The transverse-field Ising model on an 11-site fragment of the simple cubic lattice, at Γ = 0.5

With Pauli matrices on 11 sites, H = C − Γ Σ Xᵢ and C = Σ J ZᵢZⱼ over 14 bonds:
J = 2 on 1–6, 5–6, 6–7, 6–11
J = 1 on 1–2, 2–7, 3–4, 5–10, 8–9, 10–11
J = −1 on 3–5, 4–6, 6–8, 7–9
Bound the lowest energy E₀.

Bounds are rounded outwards (lower ones down, upper ones up), and the values g(b) are rounded down before they are summed. Errors come from the printed bounds.

C is least, −18, in 2 configurations, such as {2,4,6,8,10} down. So −18 − 11×0.5 = −23.5 ≤ E₀ ≤ −18. Give each site half of its bonds' energy, of size at most ½Σ|J|. Xᵢ anticommutes with that, so E₀ ≥ −6×√(0.5² + 1²) − 2×√(0.5² + 1.5²) − 2×√(0.5² + 2²) − √(0.5² + 5²) ≥ −19.019.

No off-diagonal element is positive, so E₀ ≥ min Hψ/ψ over configurations, for any ψ > 0 (Barta). Take ψ = r^(C/2) with r = 0.701. If flipping site i raises C by 2bᵢ, then Hψ/ψ = Σ g(bᵢ) with g(b) = −b/2 − 0.5×0.701ᵇ, which is at least −5.015 at b = 10, −4.03 at 8, −3.06 at 6, −2.121 at 4, −1.673 at 3, −1.246 at 2, −0.851 at 1, −0.5 at 0, −0.214 at −1, −0.018 at −2, 0.048 at −3, −0.071 at −4, −1.214 at −6, −4.575 at −8, −12.45 at −10. The worst configuration at each value of C:
C | configurations | down spins of the worst | Hψ/ψ
−18 | 2 | {2,4,6,8,10} | g(10) + 2g(4) + 2g(3) + 6g(2) ≥ −20.079
−14 | 16 | {2,3,4,6,8,10} | g(10) + g(4) + 2g(3) + 5g(2) + g(0) + g(−2) ≥ −17.23
−12 | 8 | {1,3,5,7,9} | g(6) + 2g(4) + g(3) + 5g(2) + g(0) + g(−3) ≥ −15.657
−10 | 68 | {2,4,5,6,8,10} | g(6) + g(4) + 2g(3) + 4g(2) + 2g(0) + g(−4) ≥ −14.582
−8 | 68 | {1,3,5,7} | g(6) + g(4) + g(3) + 4g(2) + 2g(0) + g(−2) + g(−3) ≥ −12.808
−6 | 160 | {2,4,6,7,10} | 2g(4) + 2g(3) + 3g(2) + g(0) + 2g(−2) + g(−4) ≥ −11.933
−4 | 232 | {1,3,7,9} | g(4) + g(3) + 5g(2) + g(0) + g(−2) + g(−3) + g(−4) ≥ −10.565
−2 | 266 | {2,4…8,10} | 2g(3) + 3g(2) + 4g(0) + 2g(−4) ≥ −9.226
0 | 408 | {1,4,8,10} | g(3) + 3g(2) + 4g(0) + g(−1) + g(−2) + g(−6) ≥ −8.857
2 | 266 | {2,4,8,10} | 4g(2) + 4g(0) + 2g(−1) + g(−10) ≥ −19.862
4 | 232 | {1,5,6,7,9,10} | g(3) + 2g(2) + 3g(0) + g(−1) + 2g(−2) + g(−4) + g(−6) ≥ −7.2
6 | 160 | {2,4,8} | 3g(2) + 3g(0) + g(−1) + 2g(−2) + g(−3) + g(−10) ≥ −17.89
8 | 68 | {1,3,4,8} | g(3) + g(2) + 2g(0) + 4g(−2) + g(−3) + g(−4) + g(−6) ≥ −5.228
10 | 68 | {2,3,4,8} | 2g(2) + 2g(0) + g(−1) + 3g(−2) + g(−3) + g(−4) + g(−10) ≥ −16.233
12 | 8 | {1,3,4,8,9} | g(3) + g(0) + 5g(−2) + g(−3) + 2g(−4) + g(−6) ≥ −3.571
14 | 16 | {3,4,8} | g(2) + g(0) + 5g(−2) + 2g(−3) + g(−4) + g(−10) ≥ −14.261
18 | 2 | {3,4,8,9} | 6g(−2) + 2g(−3) + 2g(−4) + g(−10) ≥ −12.604
So Barta's bound is E₀ ≥ −20.079.

The eigenvector certifies −18.53349 ≤ E₀ ≤ −18.53348. It has mean X ≈ 0.19, and weight ≈ 0.89 on the 2 minima of C. Optimized Barta and Rayleigh bounds, with sizes counted after symmetry, and errors from that upper end relative to the 0.53348 that it gains below −18:
  log ψ ∝ C (1 parameter): −20.069 (288%) and −18.383 (28%)
  a weight per bond (7 parameters): −18.958 (80%) and −18.457 (14%)
  + ZᵢZⱼ at distance 2 (19 parameters, 0.1 s): −18.578 (8.3%) and −18.520 (2.5%)
  + all ZᵢZⱼ (30 parameters): −18.555 (4.0%) and −18.520 (2.5%)
  + any function of each bᵢ (38 parameters, 0.3 s): −18.5410 (1.4%) and −18.5300 (0.65%)
Minimizing ⟨H⟩ subject only to ⟨O†O⟩ ≥ 0 needs no enumeration. It gives −18.604 (13%; 96 moments) with O spanned by 1 and single Paulis, −18.604 (13%; 190 moments) with bond ZZ too and −18.53430 (0.15%; 1067 moments, 0.6 s) with all bond strings.

The two simple lower bounds at other fields, each retuned:
Γ | anticommutation ≥ | r | Barta ≥ | E₀ ≤
0.25 | −18.27 | 0.65 | −18.87 | −18.13
1 | −21.67 | 0.758 | −23.05 | −20.12
3 | −38.73 | 0.8634 | −39.31 | −35.48
10 | −112.10 | 0.9519 | −112.15 | −110.65